Is the CCSD density matrix that of any state? Carbon monosulfide (CS) at 2.6 Å, (10e, 8o)

The bond is stretched from 1.54 to 2.6 Å. H is the Coulomb Hamiltonian of 10 electrons in the 8 natural orbitals of a ¹A₁ CASSCF/cc-pVDZ solution, with 6 inner orbitals (4 a₁, 1 b₁, 1 b₂) kept full. This finite model is defined by its integrals in double precision, and its lower bounds say nothing about the continuum.

Orbitals (C2v labels; main atomic weights):
1 (a₁): S 3sσ
2 (a₁): C 2sσ
3 (a₁): σ; S 3p 66%, C 2p 33%
4 (b₁), 5 (b₂): π; S 3p 79%, C 2p 21%
6 (b₁), 7 (b₂): π*; C 2p 79%, S 3p 21%
8 (a₁): σ*; C 2p 66%, S 3p 32%

The determinant Φ with occupations |22222000⟩ lies at −434.9609 hartree. E is H's lowest singlet eigenvalue, in millihartree (mEh) from there, and −E will be called the correlation energy. Which positivity conditions do the CCSD moments break, and does that take the CCSD energy below E?

Energy bounds are rounded outwards (lower ones down, upper ones up), and the Hartree–Fock, MP2, CCSD and CCSD(T) energies towards E. The bounds' gaps, and the percentages that follow, come from the printed numbers.

⟨H⟩ is linear in the one- and two-electron density matrices (the moments), so its minimum under conditions that every state obeys is a lower bound, here certified in interval arithmetic. The minimizing moments are called the optimum. With annihilators a, occupations n = a†a and their total N, ⟨B†B⟩ ≥ 0 for any linear combination B of monomials aa (D), a†a† (Q) or a†a (G). For aaa (T1) or a†aa (T2), the three-electron terms cancel in ⟨B†B + BB†⟩ ≥ 0. The moments are spin-invariant, and obey the sum rules ⟨X(N − 10)⟩ = ⟨XS_z⟩ = 0 for X = 1 or a†a.

Full CI (328 ¹A₁ functions) gives a state Ψ with the leading weights |22222000⟩ 0.565, |22211110⟩ 0.056, |22220020⟩ 0.053, |22202200⟩ 0.053, |22221010⟩ 0.031, |22212100⟩ 0.031. Another singlet lies only about 32 mEh higher, so an optimum may resemble a mixture of states more than Ψ. Ψ proves E ≤ −278.80 and is numerically exact, so a lower bound's gap to that is its own slack. MP2, CCSD (iterated from the CISD amplitudes) and CCSD(T) are floating-point values for the same H, on the restricted Hartree–Fock solution that Φ relaxes to. Its HOMO–LUMO gap is 0.36 hartree. In mEh from Φ, it lies at −96.08, MP2 at −137.22, CCSD at −255.11 and CCSD(T) at −332.32. Counted from Hartree–Fock, as is usual, the correlation energy would be only 182.72 mEh, and the shares of −E below would be 1.5 times as large.

The CCSD moments are symmetrized matrix elements between its left (Λ) and right states. They obey the sum rules and give its energy, but since the two states differ, squares need not be positive. Like the optima, they are uncertified. In this selection, n with no arrow counts both spins, and S is an orbital's spin.
rounded mean of | Ψ | CCSD | DQG+T1+T2 | DQG
n₁ | 1.999 | 1.999 | 1.999 | 1.998
n₂ | 1.958 | 1.969 | 1.956 | 1.924
n₃ | 1.751 | 1.812 | 1.738 | 1.764
n₄, n₅ | 1.654 | 2.031 | 1.657 | 1.639
n₆, n₇ | 0.363 | −0.023 | 0.362 | 0.391
n₈ | 0.259 | 0.204 | 0.270 | 0.255
a†₆↑a†₆↓a₄↓a₄↑ | −0.190 | −0.037 | −0.190 | −0.209
a†₈↑a†₈↓a₃↓a₃↑ | −0.187 | −0.219 | −0.198 | −0.218
a†₆↑a†₆↓a₂↓a₂↑ | −0.069 | −0.083 | −0.070 | −0.087
S₄·S₆ | −0.082 | 0.026 | −0.079 | −0.059
S₃·S₈ | −0.048 | −0.041 | −0.048 | −0.052

An eigenvalue is the least value of a condition's mean square over B with coefficients of norm 1. For the CCSD moments:
condition | eigenvalue | its operator B
D | −0.091 | 0.62 a₆↓a₃↑ + 0.62 a₆↑a₃↓ − 0.29 a₈↓a₄↑ − 0.29 a₈↑a₄↓ − 0.18 a₈↓a₆↑ + …
Q | −0.096 | 0.88 a†₄↑a†₈↑ − 0.41 a†₃↑a†₆↑ + 0.22 a†₃↑a†₄↑ + 0.11 a†₆↑a†₈↑ + …
G | −0.30 | 0.40 a†₄↑a₆↑ + 0.40 a†₄↓a₆↓ + 0.40 a†₅↑a₇↑ + 0.40 a†₅↓a₇↓ + 0.32 a†₃↑a₈↑ + …
T1 | −0.15 | 0.44 a₈↑a₆↑a₄↓ + 0.44 a₈↑a₇↑a₅↓ − 0.41 a₈↑a₆↓a₄↑ − 0.41 a₈↑a₇↓a₅↑ − 0.33 a₆↓a₆↑a₃↑ + …
T2 | −0.34 | 0.33 n₃↑a₈↑ − 0.29 a†₄↓a₆↓a₃↑ − 0.29 a†₅↓a₇↓a₃↑ − 0.29 a†₄↑a₆↑a₃↑ − 0.29 a†₅↑a₇↑a₃↑ + …

CCSD violates D, for example on orbitals 3 [σ] and 6 [π*]. For B = a₆↓a₃↑, B†B = n₃↑n₆↓ has the mean 0.137 in Ψ, but −0.038 in CCSD.

CCSD violates Q, for example on orbitals 4 [π] and 8 [σ*]. For B = a†₄↑a†₈↓, B†B = (1−n₄↑)(1−n₈↓) = 1 − n₄↑ − n₈↓ + n₄↑n₈↓ has the mean 0.129 in Ψ, but −0.044 in CCSD.

CCSD violates G, for example on orbitals 3 [σ] and 4 [π]. For B = a†₄↑a₃↓, B†B = n₃↓(1−n₄↑) = n₃↓ − n₃↓n₄↑ has the mean 0.123 in Ψ, but −0.049 in CCSD.

CCSD violates T1, for example on orbitals 3 [σ], 4 [π], 6 [π*] and 8 [σ*]. Take B₁ = a₈↓a₆↑a₃↑ and B₂ = a₈↓a₈↑a₄↑ (braces are anticommutators).
rounded mean of | Ψ | CCSD
{B₁†, B₁} = n₃↑n₆↑n₈↓ + (1−n₃↑)(1−n₆↑)(1−n₈↓) = 1 − n₃↑ − n₆↑ − n₈↓ + n₃↑n₆↑ + n₃↑n₈↓ + n₆↑n₈↓ | 0.052 | 0.058
{B₂†, B₂} = n₄↑n₈↑n₈↓ + (1−n₄↑)(1−n₈↑)(1−n₈↓) | 0.150 | −0.019
{B₁†, B₂} = [n₈↓ + (1−n₈↓)]a†₃↑a†₆↑a₈↑a₄↑ = a†₃↑a†₆↑a₈↑a₄↑ | 0.073 | 0.086
The last column's −0.019 for B₂ is already impossible, and the cross term makes it worse. For B = B₁ − B₂, ⟨B†B + BB†⟩ = 0.058 − 0.019 − 2×0.086 = −0.133, against 0.056 in Ψ.

CCSD violates T2, for example on orbitals 3 [σ], 4 [π], 6 [π*] and 8 [σ*]. Take B₁ = a†₃↓a₈↓a₄↑ and B₂ = a†₄↓a₆↓a₄↑.
rounded mean of | Ψ | CCSD
{B₁†, B₁} = (1−n₃↓)n₄↑n₈↓ + n₃↓(1−n₄↑)(1−n₈↓) = n₃↓ − n₃↓n₄↑ − n₃↓n₈↓ + n₄↑n₈↓ | 0.189 | 0.003
{B₂†, B₂} = n₄↑(1−n₄↓)n₆↓ + (1−n₄↑)n₄↓(1−n₆↓) | 0.143 | −0.019
{B₁†, B₂} = −[n₄↑ + (1−n₄↑)]a†₄↓a†₈↓a₆↓a₃↓ = −a†₄↓a†₈↓a₆↓a₃↓ | −0.073 | −0.086
The last column's −0.019 for B₂ is already impossible, and the cross term makes it worse. For B = B₁ + B₂, ⟨B†B + BB†⟩ = 0.003 − 0.019 − 2×0.086 = −0.188, against 0.186 in Ψ.

The lower bounds L are:
conditions | L | gap over −E | seconds
DQ | −1493.81 | 436% | 0.09
DQG | −302.11 | 8.4% | 0.2
DQG+T1 | −299.76 | 7.5% | 0.4
DQG+T1+T2 | −284.82 | 2.2% | 2.1
Each comes with an identity ⟨H⟩ − L = a sum of squares, which holds for any moments that obey the sum rules. Split by condition, the certificates found give, in mEh:
certificate | moments | D | Q | G | T1 | T2 | rounding | ⟨H⟩ − L
DQ | Ψ | 75.45 | 1139.54 | – | – | – | 0.02 | 1215.01
DQ | CCSD | 71.37 | 1167.33 | – | – | – | 0.00 | 1238.70
DQG | Ψ | 0.12 | 7.89 | 15.29 | – | – | 0.01 | 23.31
DQG | CCSD | 0.52 | 22.17 | 24.31 | – | – | 0.00 | 47.00
DQG+T1 | Ψ | 0.00 | 5.89 | 9.77 | 5.28 | – | 0.02 | 20.96
DQG+T1 | CCSD | 0.00 | 21.07 | 23.61 | −0.03 | – | 0.00 | 44.65
DQG+T1+T2 | Ψ | 0.07 | 0.79 | 0.00 | 0.00 | 5.14 | 0.02 | 6.02
DQG+T1+T2 | CCSD | 0.35 | 8.90 | 0.01 | 0.00 | 20.44 | 0.01 | 29.71

CCSD is at least 23.69 mEh above E (about 8.5% of −E), although no state has its moments. DQG already shows that CCSD(T) is below E, and DQG+T1+T2 puts it at least 47.50 mEh below (about 17% of −E). MP2 is at least 141.58 mEh above E (about 51% of −E).